Which solvable potential comes closest to the Hellmann pseudopotential?

In the continuum in three dimensions, H = −½∇² + V(r) in atomic units, with V(r) = −1/r + 0.5e^(−r)/r. With n radial nodes, bound the levels (n = 0, ℓ = 0), (n = 0, ℓ = 2), (n = 1, ℓ = 1) and (n = 2, ℓ = 0) by pointwise comparison with solvable potentials. Errors, in brackets, are relative to the binding energy.

Bounds are rounded outwards (lower ones down, upper ones up). Errors and the gap come from the printed numbers.

Let U be V plus the centrifugal term. If U − W ≥ c everywhere, min–max puts each level above c plus W's level, and U − W ≤ c puts it below. Each c is proved in interval arithmetic, for rounded parameters. Only some of the forms tried are listed. On each side the last is the best, leaving aside any that barely improves on a simpler one. Errors are measured from the middle of the node count's interval.

For n = 0, ℓ = 0, U = −1/r + 0.5e^(−r)/r, and a validated node count gives −0.3375 < E < −0.3374.
- The Coulomb form, W = ½[s(s − 1)/r² − b/r], has the level ½[−b²/(2n + 2s)²]. With s = 1 and b = 1.41: W = −0.705/r and U − W ≥ −0.1227, tightest at r ≈ 1.4. Adding ½[−(1.41/2)²] ≈ −0.2485 gives E ≥ −0.372 (10%).
- From below, the search found no gain from moving s away from 1 in the Coulomb form.
- Kratzer, with s = 1.28 and b = 1.99: W = 0.1792/r² − 0.995/r and U − W ≤ 0, tightest at r ≈ 0.98 and ∞. Adding ½[−(1.99/2.56)²] ≈ −0.3021 gives E ≤ −0.302 (11%).
- The trigonometric Rosen–Morse form, W = ½[s(s − 1)α²/sin²(αr) − bα cot(αr)], has the level ½[−b²/(2n + 2s)² + α²(n + s)²] inside a wall at π/α. With α = 0.33, s = 1.08 and b = 1.4: W = 0.00470448/sin²(0.33r) − 0.231 cot(0.33r) and U − W ≤ −0.1788, tightest at r ≈ 0.56 and 2.6. Adding ½[0.3564² − (1.4/2.16)²] ≈ −0.1465 gives E ≤ −0.325 (3.7%).
The gap is 14%. This is how far the two best curves lie from U:
r | 0.43 | 0.98 | 1.9 | 3.2 | 5
probability inside r | 2% | 15% | 50% | 84% | 98%
Coulomb, below | 0.1931 | 0.0132 | 0.0068 | 0.0369 | 0.0644
trigonometric Rosen–Morse, above | 0.0086 | 0.0075 | 0.0030 | 0.0029 | 0.0436

For n = 0, ℓ = 2, U = −1/r + 0.5e^(−r)/r + 3/r², and a validated node count gives −0.055338 < E < −0.055337.
- Coulomb, with s = 3 and b = 2: W = 3/r² − 1/r and U − W ≥ 0, tightest at r = ∞. Adding ½[−(2/6)²] ≈ −0.055556 gives E ≥ −0.05556 (0.40%).
- The oscillator form, W = ½[s(s − 1)/r² + b²r²], has the level ½[b(4n + 2s + 1)]. With s = 3 and b = 0.0236: W = 3/r² + 0.00027848r² and U − W ≤ −0.12341, tightest at r ≈ 12. Adding ½[0.0236·7] ≈ 0.08260 gives E ≤ −0.0408 (26%).
- Kratzer, with s = 3.1 and b = 2.11: W = 3.255/r² − 1.055/r and U − W ≤ 0.002971, tightest at r ≈ 9.2. Adding ½[−(2.11/6.2)²] ≈ −0.057910 gives E ≤ −0.05493 (0.74%).

For n = 1, ℓ = 1, U = −1/r + 0.5e^(−r)/r + 1/r², and a validated node count gives −0.053556 < E < −0.053555.
- Coulomb, with s = 2 and b = 2: W = 1/r² − 1/r and U − W ≥ 0, tightest at r = ∞. Adding ½[−(2/6)²] ≈ −0.05556 gives E ≥ −0.0556 (3.8%).
- Oscillator, with s = 2 and b = 0.0109: W = 1/r² + 0.000059405r² and U − W ≤ −0.07374, tightest at r ≈ 20. Adding ½[0.0109·9] ≈ 0.04905 gives E ≤ −0.0246 (54%).
- Kratzer, with s = 2.15 and b = 2.09: W = 1.23625/r² − 1.045/r and U − W ≤ 0.002145, tightest at r ≈ 10. Adding ½[−(2.09/6.3)²] ≈ −0.055028 gives E ≤ −0.05288 (1.3%).

For n = 2, ℓ = 0, U = −1/r + 0.5e^(−r)/r, and a validated node count gives −0.04935 < E < −0.04934.
- Coulomb, with s = 1 and b = 2: W = −1/r and U − W ≥ 0, tightest at r = ∞. Adding ½[−(2/6)²] ≈ −0.05556 gives E ≥ −0.0556 (13%).
- Oscillator, with s = 1 and b = 0.00614: W = 0.0000188498r² and U − W ≤ −0.05029, tightest at r ≈ 30. Adding ½[0.00614·11] ≈ 0.03377 gives E ≤ −0.0165 (67%).
- Kratzer, with s = 1.32 and b = 2.05: W = 0.2112/r² − 1.025/r and U − W ≤ 0.00074, tightest at r ≈ 17. Adding ½[−(2.05/6.64)²] ≈ −0.04766 gives E ≤ −0.0469 (5.0%).

By these comparisons, the step from (n = 0, ℓ = 2) up to (n = 1, ℓ = 1) is between −0.0007 and 0.0027, which leaves their order open.